Four-photon Rabi model with a Kerr term: lowest level of a sector

A doublet (σz = ±1, σ₊ = σ₋† = |↑⟩⟨↓|) couples to an untruncated oscillator a. In units of a's quantum,
H = a†a + 0.1σz + 0.25a†²a² + 0.1(a⁴ + a†⁴)(σ₊ + σ₋).
Enclose the lowest energy E among the states that H connects to |0,↓⟩ (no quanta).

Bounds are rounded outwards (lower ones down, upper ones up). Gaps, misses and percentage errors come from the printed numbers.

a⁴σ₊ annihilates |0,↓⟩, and a†⁴σ₊ and a†⁴σ₋ alternately generate |0,↓⟩, |4,↑⟩, |8,↓⟩, |12,↑⟩, |16,↓⟩, …. In this chain d(n) = ⟨n|H|n⟩ and β(n) = ⟨n−1|H|n⟩², counting sites from 0.
|8j,↓⟩: d(2j) = 8j − 0.1 + 0.25(8j)(8j−1) = 16j² + 6j − 0.1, β(2j) = 0.01(8j)(8j−1)(8j−2)(8j−3).
|8j+4,↑⟩: d(2j+1) = (8j+4) + 0.1 + 0.25(8j+4)(8j+3) = 16j² + 22j + 7.1, β(2j+1) = 0.01(8j+4)(8j+3)(8j+2)(8j+1).
Thus d = −0.1, 7.1, 21.9, 45.1, 75.9, 115.1, 161.9, 217.1, … and β = 0, 0.24, 16.8, 118.8, 436.8, 1162.8, 2550.24, 4914, ….

For any weight q > 0, a link can lower the energy by at most qψ(n)² + (β/q)ψ(n−1)², by a completed square. So H ≥ diag R, with R(n) = d(n) − q(n) − β(n+1)/q(n+1) and q(0) = 0. The weights q(2j) = 0.2(8j)(8j−1) and q(2j+1) = 0.2(8j+4)(8j+3) give
R(2j) = 16j² + 6j − 0.1 − 0.2(8j)(8j−1) − 0.05(8j+2)(8j+1) = 6.4j − 0.2,
R(2j+1) = 16j² + 22j + 7.1 − 0.2(8j+4)(8j+3) − 0.05(8j+6)(8j+5) = 6.4j + 3.2.
So R = −0.2, 3.2, 6.2, 9.6, 12.6, … and E ≥ R(0) = −0.2.

Now keep sites 0 to 3 exact. Beyond site 3, R(n) ≥ R(4) = 12.6 ≥ x = −0.138, so there the pivots of H − x, eliminated inwards by p(n) = d(n) − x − β(n+1)/p(n+1), are at least q(n). From q(4) = 48, rounding down:
p(3): 45.238 − 436.8/48 → 36.138
p(2): 22.038 − 118.8/36.138 → 18.7506
p(1): 7.238 − 16.8/18.7506 → 6.342
p(0): 0.038 − 0.24/6.342 → 0.0001
All are positive, so E ≥ −0.138. The state ψ = (200, −15, 3, −1) has Σψ² = 40235 and Σdψ² = −4000 + 1597.5 + 197.1 + 45.1 = −2160.3, and the links subtract 2(3000√0.24 + 45√16.8 + 3√118.8) ≥ 3373.6, so ⟨H⟩ ≤ (−2160.3 − 3373.6)/40235 ≤ −0.1375.

The coupling lowers the level by S = d(0) − E ≈ 0.0378. Each row is a separate certificate, whose pivots keep more digits than the worked ones.
last site kept | lower (pivots) | upper (chain cut there) | gap/S | time
1 | −0.1418 | −0.1331 | 0.23 | 5 ms
2 | −0.1383 | −0.1370 | 0.034 | 5 ms
3 | −0.13785 | −0.13766 | 0.0050 | 5 ms
5 | −0.1377907 | −0.1377847 | 1.6e-4 | 6 ms
6 | −0.1377896 | −0.1377884 | 3.2e-5 | 5 ms
8 | −0.137789329 | −0.137789281 | 1.3e-6 | 5 ms

The bound −0.2 misses by 165% of S, of which 36% is ⟨R⟩ − R(0) and 64% the dropped squares. Uncertified, ⟨a†a⟩ ≈ 0.0262 and ⟨σz⟩ ≈ −0.988.

Second-order perturbation theory about site 0 gives −0.1 − 0.24/7.2 ≈ −0.133333, which is too high by 12% of S. Fourth order adds (0.24/7.2²)(0.24/7.2 − 16.8/22) ≈ −0.003381, and the sum, −0.136714, is too high by 2.8% of S. Without the odd links (rotating-wave approximation) the lowest level is the unpaired |0,↓⟩, at −0.1, which is too high by 100% of S.